Frustrating spins 3/2 on a vertex-sharing pair of tetrahedra

All 7 sites have spin s = 3/2. H = Σ J Sᵢ·Sⱼ over 12 bonds:
J = 1 on 1–3, 2–3, 3–4, 4–7, 5–7, 6–7
J = −1 on 1–2, 5–6
J = x on 1–4, 2–4, 4–5, 4–6
As x rises from 0, bound the first point x* at which the ground state's total spin changes.

Bounds are rounded outwards (lower ones down, upper ones up), and the intercepts and slopes of the states' lines are rounded up. Percentages come from the printed bounds.

Write H = A + xB. For x ≤ 0, Lieb–Mattis applies to the sublattices {1,2,4,5,6} and {3,7}, of spins 5×3/2 = 15/2 and 2×3/2 = 3, so S = 9/2. Let E be the lowest energy with S = 9/2, and F that of the other 10 sectors. Certified diagonalization (0.2 s) gives, at x = 0:
S | multiplets | energy ≥ | slope ⟨B⟩ ≤
1/2 | 210 | −18.211 | 1.468
3/2 | 364 | −18.940 | 3.339
5/2 | 426 | −19.606 | 5.121
7/2 | 400 | −20.230 | 6.873
9/2 | 315 | −20.820 | 8.608
11/2 | 210 | −17.354 | 8.548
13/2 | 119 | −13.369 | 8.425
15/2 | 56 | −8.760 | 8.314
The 3 sectors left out have energy ≥ −3.537.

Split B into solvable pieces, with S(…) summing spins:
  S₄·S(1,2,5,6) ≥ −(3/2)×(6 + 1) = −10.5
So B ≥ −10.5. By Weyl, F ≥ −20.23 − 10.5x while E's state at x = 0 gives E ≤ −20.819 + 8.608x, so x* ≥ 0.589/19.108 ≥ 0.0308.

E and F are concave, so they lie above their chords and below their states' lines ⟨A⟩ + x⟨B⟩. The spin holds while one of E's lines is under F's chords, and has changed once one of F's lines is under E's chords. A coarse scan first finds the spin changed at x = 0.5, so start there.
x = 0.5: E ≥ −16.673 with line −20.304 + 7.264x, and F ≥ −18.183 (S = 3/2) with line −15.091 − 6.183x.
  −20.819 + 8.608x minus F's chord is −0.589 at 0 and 1.668 at 0.5, so x* ≥ 0.5×0.589/2.257 ≥ 0.13.
  −15.091 − 6.183x minus E's chord is 5.729 at 0 and −1.5095 at 0.5, so x* ≤ 0.5×5.729/7.2385 ≤ 0.40.
x = 0.3: E ≥ −18.27 with line −20.769 + 8.334x, and F ≥ −18.2 (S = 7/2) with line −20.185 + 6.622x.
  [0, 0.3] is safe: at worst, at 0.3, −18.268 < −18.200.
  −20.769 + 8.334x minus F's chord is −0.0688 at 0.3 and 1.581 at 0.5, so x* ≥ 0.3 + 0.2×0.0688/1.6498 ≥ 0.308.
  −20.185 + 6.622x minus E's chord is 0.0716 at 0.3 and −0.201 at 0.5, so x* ≤ 0.3 + 0.2×0.0716/0.2726 ≤ 0.353.
x = 0.37: E ≥ −17.692 with line −20.713 + 8.169x, and F ≥ −17.854 (S = 7/2) with line −18.144 + 0.789x.
  −20.769 + 8.334x minus F's chord is −0.0688 at 0.3 and 0.16858 at 0.37, so x* ≥ 0.3 + 0.07×0.0688/0.23738 ≥ 0.320.
  −20.185 + 6.622x minus E's chord is 0.0716 at 0.3 and −0.04286 at 0.37, so x* ≤ 0.3 + 0.07×0.0716/0.11446 ≤ 0.344.
x = 0.33: E ≥ −18.0201 with line −20.7504 + 8.2737x, and F ≥ −18.0012 (S = 7/2) with line −20.1698 + 6.5717x.
  [0.3, 0.33] is safe: at worst, at 0.33, −18.020 < −18.002.
  −20.7504 + 8.2737x minus F's chord is −0.018879 at 0.33 and 0.164869 at 0.37, so x* ≥ 0.33 + 0.04×0.018879/0.183748 ≥ 0.3341.
  −20.1698 + 6.5717x minus E's chord is 0.018961 at 0.33 and −0.046271 at 0.37, so x* ≤ 0.33 + 0.04×0.018961/0.065232 ≤ 0.3417.
x = 0.345: E ≥ −17.8963 with line −20.7384 + 8.2384x, and F ≥ −17.913 (S = 5/2) with line −19.3749 + 4.2379x.
  −20.7504 + 8.2737x minus F's chord is −0.018879 at 0.33 and 0.0170265 at 0.345, so x* ≥ 0.33 + 0.015×0.018879/0.0359055 ≥ 0.3378.
  −19.3749 + 4.2379x minus E's chord is 0.043707 at 0.33 and −0.0165245 at 0.345, so x* ≤ 0.33 + 0.015×0.043707/0.0602315 ≤ 0.3409.
x = 0.34: E ≥ −17.9375 with line −20.7426 + 8.2506x, and F ≥ −17.9356 (S = 7/2) with line −20.1633 + 6.5525x.
  [0.33, 0.34] is safe: at worst, at 0.34, −17.937 < −17.936.
  −20.7426 + 8.2506x minus F's chord is −0.001796 at 0.34 and 0.016857 at 0.345, so x* ≥ 0.34 + 0.005×0.001796/0.018653 ≥ 0.3404.

So 0.3404 ≤ x* ≤ 0.3409. The width is 0.15% of the lower end, and Weyl's bound reached 9.0% of that end. To first order in x, S = 7/2 would cross at (−20.23 + 20.82)/(8.608 − 6.873) ≈ 0.340. Classical spins start to cant near 0.333. Further diagonalization finds a ground state with S = 5/2 at x = 0.342; S = 3/2 at x = 0.5, 1, 1.5, 2, 3, 5 and 10.